SU(4) electrons at fillings 1/2, 2/3 and 11/10 of graphene's N = 2 Landau level, with softened Coulomb repulsion

Electrons with four degenerate flavours on the infinite plane are confined to graphene's N = 2 Landau level, with ν particles per flux quantum. Lengths are in magnetic lengths ℓ, and energies in e²/ℓ. The Coulomb law is softened over a length 0.8. The pair potential is v(r) = 1/√(r² + 0.64), with transform v̂(k) = 2π exp(−0.8k)/k. The level's form factor is F = 1 − (3/4)x + (1/16)x², with x = k². We bound ε, the least interaction energy per particle less the uniform mean field, over all flavour states, in this projected model.

Bounds are rounded outwards: lower ones and their terms down, and upper ones (the trial states' energies) up. Gaps and percentages come from the printed numbers.

The guiding centres Rⱼ have a structure factor s = ⟨|Σⱼ exp(ik·Rⱼ)|²⟩/N ≥ 0, averaged over angles and without the mean density's peak. Write x = k² and [f] = ∫s f exp(−x/2) dx. A particle has on average aₘ = 2ν − 2(−1)ᵐ + [Lₘ] ≥ 0 partners of relative angular momentum m, with Laguerre's Lₘ(x). Swapping a pair's flavours gives −(−1)ᵐ, so the SU(4) generators' structure factor, also nonnegative, has moments [Lₘ]′ = 15/2 − (5/4)aₘ for even m and −15/2 + (3/4)aₘ for odd m. With U = (1 − (3/4)x + (1/16)x²)² v̂/(4π), ε = ε₀ + [U]/2, where ε₀ = −½∫U exp(−x/2) dx = −0.234262, rounded down. Since s ≥ 0, any W ≤ U has [W] ≤ [U], and any Y ≥ 0 has [Y] ≥ 0. A certificate is a W whose moment the constraints bound from below. Interval arithmetic proves each inequality for all x > 0.

ν = 1/2.
W = 0.00352575L₀ + 0.002376L₂ + 0.001888L₃ + 0.000607L₄ + 0.000029L₇ = 0.00842575 − 0.013047x + 0.012291x²/2 − 0.005331x³/6 + 0.001622x⁴/24 − 0.000609x⁵/120 + 0.000203x⁶/720 − 0.000029x⁷/5040 ≤ U
Y = 0.000001L₀ ≥ 0

x | 0.5 | 1 | 1.5 | 1.6 | 4 | 6.2 | 9 | 15
U | 0.1648 | 0.0219 | 0.00004 | 0.0002 | 0.0505 | 0.0426 | 0.0071 | 0.0847
W | 0.0033 | 0.0007 | −9×10⁻⁶ | 0.00004 | 0.0109 | 0.0194 | 0.0071 | −0.0072
Y | 1×10⁻⁶ | 1×10⁻⁶ | 1×10⁻⁶ | 1×10⁻⁶ | 1×10⁻⁶ | 1×10⁻⁶ | 1×10⁻⁶ | 1×10⁻⁶

So [W] − [Y]′ = 0.009176 − 0.0168515ν + 0.003527a₀ + 0.002376a₂ + 0.001888a₃ + 0.000607a₄ + 0.000029a₇, and ε ≥ −0.23427 + 0.00037 = −0.23390.

ν = 2/3. No short certificate was found that gains much.

ν = 11/10. No short certificate was found that gains much.

Upper bounds come from Hartree–Fock states with full flavours and one partly filled. Uniform occupation f of a flavour gives its particles fε₀.

State | ν = 1/2 | ν = 2/3 | ν = 11/10
uniform occupation | −0.1171 | −0.1561 | −0.2150
stripes | −0.2123 (period 5.6) | −0.2179 (period 5.6) | −0.2270 (period 7.2)
triangular Wigner crystal | −0.2083 | −0.2202 (of holes) | −0.2299
triangular crystal of 2-particle bubbles | −0.2137 | −0.2229 (of holes) | −0.2234
triangular crystal of 3-particle bubbles | −0.2142 | −0.2158 (of holes) | –
triangular crystal of 4-particle bubbles | −0.2095 | −0.2042 (of holes) | –

Optimized lower bounds follow, first from the pair constraints up to a given m, and last with one group of them left out.

Constraints | ν = 1/2 | ν = 2/3 | ν = 11/10 | Time
s ≥ 0 alone | −0.2343 | −0.2343 | −0.2343 | –
m ≤ 1 | −0.2343 | −0.2343 | −0.2343 | 0.05 s
m ≤ 3 | −0.2342 | −0.2343 | −0.2343 | 0.07 s
m ≤ 5 | −0.2340 | −0.2343 | −0.2343 | 0.08 s
m ≤ 7 | −0.2339 | −0.2343 | −0.2343 | 0.1 s
m ≤ 11 | −0.2339 | −0.2343 | −0.2343 | 0.1 s
m ≤ 15 | −0.2339 | −0.2343 | −0.2343 | 0.2 s
m ≤ 19 | −0.2339 | −0.2343 | −0.2343 | 0.3 s
m ≤ 18 without aₘ ≥ 0 | −0.2343 | −0.2343 | −0.2343 | –
m ≤ 19 without the flavour channel | −0.2339 | −0.2343 | −0.2343 | –

With gaps relative to the best trial energy:
At ν = 1/2, −0.2339 ≤ ε ≤ −0.2142 (9.2%); at maximal polarization, the pair constraints of the one partly filled flavour give ε ≥ −0.2336.
At ν = 2/3, −0.2343 ≤ ε ≤ −0.2229 (5.1%); at maximal polarization, the pair constraints of the one partly filled flavour give ε ≥ −0.2323.
At ν = 11/10, −0.2343 ≤ ε ≤ −0.2299 (1.9%); at maximal polarization, the pair constraints of the one partly filled flavour give ε ≥ −0.2305.

The first amplitudes at the relaxations' optima are uncertified, and 0 means under 0.0005. They're left out for ν = 2/3 and ν = 11/10.

m | 0 | 1 | 2 | 3 | 4 | 5 | 6 | 7
pseudopotential Vₘ | 0.418 | 0.353 | 0.321 | 0.288 | 0.257 | 0.231 | 0.210 | 0.194
ν = 1/2: aₘ with pair constraints | 0 | 1.90 | 0 | 0 | 0 | 1.39 | 4.22 | 0
in the best trial state | 0 | 1.71 | 0 | 1.52 | 0 | 1.71 | 0 | 2.18